An electron in an orthorhombic nanocrystal with 8 facets

In nm, the crystal is cut out by x + z ≤ 5 and y + z ≤ 6, with their images under all sign changes. Bound the lowest eigenvalue λ of the continuum −∇² with hard walls, and the confinement energy 38.1λ/m meV for an effective mass of m = 0.04 electron masses.

Bounds are rounded outwards (lower ones down, upper ones up). Gaps, percentages and energies in meV come from the printed bounds.

facet | copies | corners | area | distance from (0, 0, 0) | copies×area/distance
x + z = 5 | 4 | (5, −6, 0), (5, 6, 0), (0, 1, 5), (0, −1, 5) | 35√2 | 5√2/2 | 56
y + z = 6 | 4 | (−5, 6, 0), (0, 1, 5), (5, 6, 0) | 25√2 | 3√2 | 100/3

The volume is 700/3 + 200 = 1300/3, and a ball of that volume has a lower level (Faber–Krahn), so λ ≥ 0.4478. A trial state that is constant on scaled copies of the surface gives λ ≤ π²Σ(area/distance)/(3×volume) ≈ π²×89.333/(3×433.33), at most 0.6783.

The section at height z or −z has the area S = 120 − 44z + 4z² for 0 ≤ z ≤ 5. By Faber–Krahn in the plane it costs at least V = (2.4048255…)²π/S, so the lowest level of −f″ + Vf is a lower bound. With each slab's least V, integrate −f″ + Vf = 0.397f downwards from f(5) = 0:

down to z | largest S | V ≥ | −f′/f
4.75 | 1.250 | 14.5 | 5.11
4.5 | 3.000 | 6.05 | 2.97
4.25 | 5.250 | 3.46 | 2.17
4 | 8.000 | 2.27 | 1.72
3.75 | 11.25 | 1.61 | 1.42
3.5 | 15.00 | 1.21 | 1.20
3.25 | 19.25 | 0.943 | 1.03
3 | 24.00 | 0.757 | 0.892
2.75 | 29.25 | 0.621 | 0.775
2.5 | 35.00 | 0.519 | 0.675
2.25 | 41.25 | 0.440 | 0.587
2 | 48.00 | 0.378 | 0.508
1.75 | 55.25 | 0.328 | 0.435
1.5 | 63.00 | 0.288 | 0.368
1.25 | 71.25 | 0.254 | 0.304
1 | 80.00 | 0.227 | 0.243
0.75 | 89.25 | 0.203 | 0.183
0.5 | 99.00 | 0.183 | 0.123
0.25 | 109.3 | 0.166 | 0.063
0 | 120.0 | 0.151 | 0.0016

With no node and f still growing at the middle, λ ≥ 0.397. Among states even under x → −x, y → −y and z → −z, Liu's Crouzeix–Raviart bound (9478 faces) puts the first two levels above 0.500 and 1.22. Given the second, Lehmann–Goerisch turns each Ritz upper bound into a lower one, here with polynomials on 39 tetrahedra:

degree | functions | lower | upper | gap/upper | time
2 | 56 | 0.521 | 0.537 | 3.0% | 10 ms
3 | 183 | 0.52724 | 0.52755 | 0.059% | 30 ms
4 | 428 | 0.527361 | 0.527402 | 0.0078% | 50 ms
6 | 1428 | 0.5273795 | 0.5273835 | 0.00076% | 0.2 s

With 0.5273795 ≤ λ ≤ 0.5273835, the energy is 502.328 to 502.333 meV, of which Faber–Krahn proves 85% and the slices 75%. The lowest level that is odd under x → −x lies in [1.09918, 1.09944], by the same method, so it is 544.63 to 544.89 meV higher. The lowest level that is odd under y → −y lies in [0.89001, 0.89016], by the same method, so it is 345.40 to 345.55 meV higher. The lowest level that is odd under z → −z lies in [1.18987, 1.19025], by the same method, so it is 631.01 to 631.39 meV higher.